Bounds on the spin states of a triangle of two-orbital ions with six electrons

The cluster has six orbitals and six electrons, with model parameters in eV:
- ions A, B and C: orbitals a and b at ε = 0, with a raised by 0.3; U = 1.5, J = 0.3
Each atom has Σ εᵢnᵢ + U Σ nᵢ↑nᵢ↓, plus Kanamori's (U − 5J/2)nᵢnⱼ − 2J Sᵢ·Sⱼ + J(c†ᵢ↑c†ᵢ↓cⱼ↓cⱼ↑ + h.c.) for each pair of its orbitals. The hopping −t Σσ (c†ᵢσ cⱼσ + h.c.) has t = 1 for A(a)–B(a), B(a)–C(a) and A(a)–C(a); t = 0.5 for A(b)–B(b), B(b)–C(b) and A(b)–C(b).

E(S) is this finite model's lowest energy with total spin S, measured from 2.7 eV, the rounded minimum without hopping. Which spin is lowest, and how much of the Hilbert space does a proof need?

Bounds are rounded outwards (lower ones down, upper ones up, after a tiny safety margin that can shift even round values). Unless stated otherwise, differences and percentages come from the printed numbers.

Write n(s) for an atom with n electrons and spin s. The atomic multiplets used below are
- A, B and C: 0(0) at 0; 1(1/2) at 0 and 0.3; 2(1) at 0.9; 2(0) at 1.376, 1.5 and 2.224; 3(1/2) at 3.3 and 3.6; 4(0) at 6.6

Sort the states of spin S into classes by the multiplet on each atom, merging classes that differ by a symmetry of the bond pattern. If a state's parts have lengths xₖ, then ⟨H⟩ ≥ Σ fₖxₖ² − 2Σ τₖₗxₖxₗ, where fₖ is class k's atomic energy and τₖₗ, for l < k, is the norm of the hopping between two classes. So this comparison matrix's lowest eigenvalue bounds E(S) from below. H also conserves the parity of the electron count in each of {A(a), B(a), C(a)} and {A(b), B(b), C(b)}, so each parity sector can have its own matrix, and E(S) is at least the least of their bounds. Numerically a lowest state lies in (even, even) for S = 1 and (odd, odd) for S = 3. There the matrix has 16 classes for S = 1 and one class for S = 3. Hopping within a class lowers f by the amount shown.

class | A B C | f | τ to earlier rows, S = 1 | τ to earlier rows, S = 3 | x² at the bound, S = 1 | true weight
1 | 2(1) 2(1) 2(1) | 0 | no such state | – | – | –
2 | 2(1) 2(1) 2(0) | 0.476 | – | no such state | 0.103 | 0.177
3 | 2(1) 2(0) 2(0) | 1.076 | – | no such state | 0.093 | 0.113
4 | 2(1) 2(1) 2(0) | 1.324 | – | no such state | 0.057 | 0.015
5 | 3(1/2) 2(1) 1(1/2) | 1.5 | 1.96 to 2, 1.39 to 3, 0.812 to 4, 1.19 within | no such state | 0.228 | 0.357
6 | 2(1) 2(0) 2(0) | 1.924 | 0.574 to 5 | no such state | 0.052 | 0.011
7 | 3(1/2) 2(0) 1(1/2) | 2.1 | 1.39 to 3, 1.09 to 5, 0.574 to 6, 0.661 within | no such state | 0.061 | 0.087
8 | 3(1/2) 2(1) 1(1/2) | 2.1 | 0.812 to 2, 0.574 to 3, 1.96 to 4, 1.39 to 6, 1.19 within | no such state | 0.135 | 0.0002
9 | 3(1/2) 2(0) 1(1/2) | 3.3 + 1.376 + 0.3 − 2.7 = 2.276 | 0.707 to 2, 0.707 to 3, 0.566 to 5, 0.327 to 7, 0.234 to 8, 0.935 within | no such state | 0.033 | 0.00006
10 | 3(1/2) 2(0) 1(1/2) | 3.6 + 1.376 − 2.7 = 2.276 | 1.41 to 2, 1.41 to 3, 1.13 to 5, 0.653 to 7, 0.469 to 8, 0.468 within | no such state | 0.086 | 0.170
11 | 3(1/2) 2(0) 1(1/2) | 2.7 | 0.574 to 3, 1.39 to 6, 1.09 to 8, 0.135 to 9, 0.271 to 10, 0.661 within | no such state | 0.035 | <10⁻⁵
12 | 3(1/2) 2(0) 1(1/2) | 3.3 + 2.224 + 0.3 − 2.7 = 3.124 | 0.707 to 4, 0.234 to 5, 0.707 to 6, 0.135 to 7, 0.566 to 8, 0.707 to 9, 0.327 to 11, 0.935 within | no such state | 0.020 | <10⁻⁵
13 | 3(1/2) 2(0) 1(1/2) | 3.6 + 2.224 − 2.7 = 3.124 | 1.41 to 4, 0.469 to 5, 1.41 to 6, 0.271 to 7, 1.13 to 8, 0.354 to 10, 0.653 to 11, 0.468 within | no such state | 0.049 | 0.018
14 | 3(1/2) 3(1/2) 0(0) | 3.9 | 0.866 to 5, 0.500 to 7, 1.31 to 9, 0.541 to 12 | no such state | 0.009 | 0.00004
15 | 4(0) 1(1/2) 1(1/2) | 3.9 | 1.73 to 5, 1.00 to 7, 0.653 to 10, 0.271 to 13 | no such state | 0.022 | 0.052
16 | 3(1/2) 3(1/2) 0(0) | 4.5 | 1.73 to 8, 0.271 to 10, 1.00 to 11, 0.653 to 13 | no such state | 0.012 | 0.00004
17 | 4(0) 1(1/2) 1(1/2) | 4.5 | 0.866 to 8, 0.541 to 9, 0.500 to 11, 1.31 to 12 | no such state | 0.005 | <10⁻⁵

With their entries unrounded, the matrices' lowest eigenvalues are at least −5.052 and −0.001. Next, keep all states below a cut in f. Alone they give an upper bound. Keeping their coupling to the rest, whose own block is replaced by floors from its comparison matrix, gives a lower bound. For S = 1 the cuts keep 12, 141 and 189 of 189 states. The last row is a verified diagonalization, and the others took 0.5 s in all.

method | E(0) | E(1) | E(2) | E(3)
classes by charge alone | ≥ −4.506 | ≥ −4.468 | ≥ −2.416 | ≥ −0.001
classes by multiplet | ≥ −4.742 | ≥ −5.237 | ≥ −2.503 | ≥ −0.001
classes by multiplet and parity | ≥ −4.742 | ≥ −5.237 | ≥ −2.503 | ≥ −0.001
cut at 1 eV | [−4.742, 0.001] | [−5.237, 0.001] | [−2.289, 0.001] | [−0.001, 0.001]
cut at 3 eV | [−3.651, −2.514] | [−3.285, −2.770] | [−1.863, −1.862] | [−0.001, 0.001]
cut at 6 eV | [−3.017, −3.010] | [−3.250, −3.249] | [−1.863, −1.862] | [−0.001, 0.001]
all states | [−3.0170, −3.0169] | [−3.2499, −3.2498] | [−1.8624, −1.8623] | [−0.0001, 0.0001]

For S = 1 the multiplet bound in the sector shown misses the last row's upper end by 1.8022 eV, or 55% of |E(1)|, which measures the gain from hopping. Making the true state's couplings between classes all negative accounts for 31% of the unrounded slack; that part is interference around loops of classes. Finer classes needn't help: for S = 0, 1 and 2, splitting the charge classes by multiplet lowers the bound. The ground state is a triplet, and the singlet is 232.8 to 233.0 meV higher. Given its upper bound, the rows down to the cut at 6 eV already exclude the other spins shown.

With every hopping scaled, the bound by multiplet and parity and a numerical eigenvector give these brackets.

factor | E(0) | E(1) | E(2) | E(3) | width/|E(1)|
0.25 | [−0.346, −0.247] | [−0.379, −0.219] | [−0.182, −0.136] | [−0.00001, 0.00001] | 73%
0.5 | [−1.549, −0.883] | [−1.789, −0.885] | [−0.813, −0.562] | [−0.00001, 0.00001] | 102%
1.5 | [−8.120, −5.407] | [−8.817, −5.702] | [−4.291, −3.302] | [−0.00001, 0.00001] | 55%
2 | [−11.625, −7.843] | [−12.432, −8.178] | [−6.099, −4.774] | [−0.00001, 0.00001] | 52%